Sturmian bounds for HeH₈⁹⁺ as an evenly spaced chain

Nuclei 1–9, of charges 1, 1, 1, 1, 2, 1, 1, 1, 1, are fixed on the z axis at 0, 0.6, 1.2, 1.8, 2.4, 3, 3.6, 4.2 and 4.8. An electron in ℝ³, at distances r₁, …, r₉ from them, has H = −½Δ − 1/r₁ − 1/r₂ − 1/r₃ − 1/r₄ − 2/r₅ − 1/r₆ − 1/r₇ − 1/r₈ − 1/r₉ in atomic units. We enclose its ground energy E.

Bounds are rounded outwards (lower ones down, upper ones up), and the ratios Mv/v up for E's lower bound and down for its upper one. Gaps and percentages of −E come from the printed bounds.

The point group D∞h makes the sites within {1,9}, {2,8}, {3,7} and {4,6} equivalent. The table gives the distances Rᵢⱼ, the potential of the other charges Zⱼ, and ⟨H⟩ (rounded up) in each nucleus's own 1s orbital. Distances, overlaps and matrices are shown rounded, but used unrounded.
site | to 1,9 | to 2,8 | to 3,7 | to 4,6 | to 5 | Σ Zⱼ/Rᵢⱼ | 1s energy
1 | 4.8 | 0.6, 4.2 | 1.2, 3.6 | 1.8, 3 | 2.4 | 4.95 | −4.40
2 | 0.6, 4.2 | 3.6 | 0.6, 3 | 1.2, 2.4 | 1.8 | 6.54 | −5.16
3 | 1.2, 3.6 | 0.6, 3 | 2.4 | 0.6, 1.8 | 1.2 | 7.42 | −5.75
4 | 1.8, 3 | 1.2, 2.4 | 0.6, 1.8 | 1.2 | 0.6 | 8.53 | −6.18
5 | 2.4 (×2) | 1.8 (×2) | 1.2 (×2) | 0.6 (×2) | – | 6.94 | −8.22
Site 5 gives E ≤ −8.22, and merging all 10 units of charge gives E ≥ −50.

In the inner product of −½Δ + k²/2, k/rᵢ = Σₙ Pᵢₙ/n, where Pᵢₙ projects on the n² Sturmians of shell n about site i (hydrogen orbitals, all with exponent k). So H ≥ −k²/2 exactly when K = Σ ZᵢPᵢₙ/n is at most k (Birman–Schwinger). Past shell N, replacing 1/n by 1/(N+1) raises K and gives a lower bound on E, while replacing it by 0 gives an upper bound. As Σₙ Pᵢₙ = 1, either leaves a finite matrix.

For N = 1, K ≤ 5 + ½Σ ZᵢPᵢ₁, and that sum's nonzero eigenvalues are those of Mᵢⱼ = S(Rᵢⱼ)Zⱼ, with the overlap S(R) = (1+kR)e^(−kR). For a positive v, the top one lies between the least and greatest (Mv)ᵢ/vᵢ (Collatz–Wielandt). At k = 6.1, S(0.6) = 0.120, S(1.2) = 0.0055 and the rest are under 0.0005. Here are M, with its columns summed over equivalent sites, and a v:
M | 1,9 | 2,8 | 3,7 | 4,6 | 5 | v | Mv/v
1 | 1.000 | 0.120 | 0.006 | <0.001 | <0.001 | 1 | 1.126
2 | 0.120 | 1.000 | 0.120 | 0.006 | <0.001 | 1 | 1.247
3 | 0.006 | 0.120 | 1.000 | 0.120 | 0.011 | 1 | 1.268
4 | <0.001 | 0.006 | 0.120 | 1.006 | 0.240 | 1 | 1.612
5 | <0.001 | <0.001 | 0.011 | 0.240 | 2 | 2 | 2.126
So K ≤ 5 + 2.126/2 ≤ 6.1, and E ≥ −18.605.
For the upper bound, K ≥ Σ ZᵢPᵢ₁. At k = 2.8, S(0.6) = 0.499, S(1.2) = 0.151, S(1.8) = 0.039, S(2.4) = 0.0093, S(3) = 0.0021 and the rest are under 0.0005. Here are M, with its columns summed over equivalent sites, and a v:
M | 1,9 | 2,8 | 3,7 | 4,6 | 5 | v | Mv/v
1 | 1.000 | 0.500 | 0.152 | 0.041 | 0.019 | 1 | 3.081
2 | 0.500 | 1.000 | 0.502 | 0.161 | 0.078 | 2 | 3.207
3 | 0.152 | 0.502 | 1.009 | 0.539 | 0.303 | 4 | 2.997
4 | 0.041 | 0.161 | 0.539 | 1.151 | 0.999 | 7 | 2.938
5 | 0.019 | 0.078 | 0.303 | 0.999 | 2 | 10 | 2.837
So K reaches 2.837 ≥ 2.8, and E ≤ −3.92.

More shells, with k tuned, give these bounds in interval arithmetic. Only functions invariant under D∞h are needed, as the ground state is positive.
N | functions | tail 10/(N+1) | lower | upper | gap/(−E) | time
1 | 5 | 5 | −18.2 | −4.0 | 165% | 60 ms
2 | 14 | 10/3 | −12.0 | −5.4 | 76% | 60 ms
3 | 28 | 5/2 | −10.00 | −6.57 | 40% | 40 ms
4 | 46 | 2 | −9.25 | −7.26 | 23% | 50 ms
6 | 96 | 10/7 | −8.79 | −8.16 | 7.3% | 60 ms
8 | 164 | 10/9 | −8.69 | −8.49 | 2.3% | 0.1 s
12 | 354 | 10/13 | −8.652 | −8.608 | 0.51% | 0.3 s
16 | 616 | 10/17 | −8.644 | −8.626 | 0.21% | 0.8 s
20 | 950 | 10/21 | −8.6412 | −8.6319 | 0.11% | 1.8 s
From N = 12 to 20 the gap falls like N^−3.0. The upper bound passes site 5's −8.22 by N = 8. An uncertified Ritz calculation in 396 Gaussians gives −8.6376.

A cut only misprices the weight beyond it. Here, uncertified, are the N = 20 trial state's weights ⟨Pᵢₙ⟩ in percent, the Gaussians' ⟨1/rᵢ⟩ = −∂E/∂Zᵢ, and the same derivative of the N = 2 lower bound.
site | n=1 | 2 | 3 | 4 | 5 | 6 | 7 | 8 | n>8 | ⟨1/rᵢ⟩ | at N=2
1 | 0.1 | 0.3 | 1.7 | 6.2 | 14.7 | 22.6 | 21.1 | 12.6 | 20.7 | 0.429 | 1.42
2 | 0.5 | 2.8 | 9.6 | 20.3 | 26.1 | 18.9 | 9.0 | 4.5 | 8.3 | 0.586 | 1.42
3 | 4.9 | 14.7 | 28.1 | 27.0 | 13.9 | 5.1 | 2.3 | 1.2 | 2.8 | 0.907 | 1.48
4 | 27.2 | 37.5 | 24.9 | 6.1 | 2.2 | 0.8 | 0.4 | 0.2 | 0.7 | 1.57 | 2.03
5 | 67.1 | 25.1 | 6.5 | 0.5 | 0.6 | <0.1 | 0.1 | <0.1 | 0.1 | 2.29 | 4.05
So ⟨−½Δ⟩ ≈ −8.638 + 2×0.429 + 2×0.586 + 2×0.907 + 2×1.57 + 2×2.29 ≈ 2.9. Cutting only some sites from 16 shells to 2 drops the lower bound from −8.644 to −9.757 for {1,9} (13% of −E), −9.465 for {2,8} (9.5%), −9.043 for {3,7} (4.6%), −8.725 for {4,6} (0.94%) and −8.657 for {5} (0.15%).

Changing the charge of {4,6}, at N = 16:
charge | E
0.25 | [−6.405, −6.389]
0.5 | [−7.124, −7.107]
0.75 | [−7.872, −7.854]
1 | [−8.644, −8.626]
1.25 | [−9.440, −9.420]
1.5 | [−10.258, −10.236]
E is concave in it, with slope −2⟨1/r₄⟩. So the chords from 1 to 0.75 and 1.25 prove 1.5 ≤ ⟨1/r₄⟩ ≤ 1.63.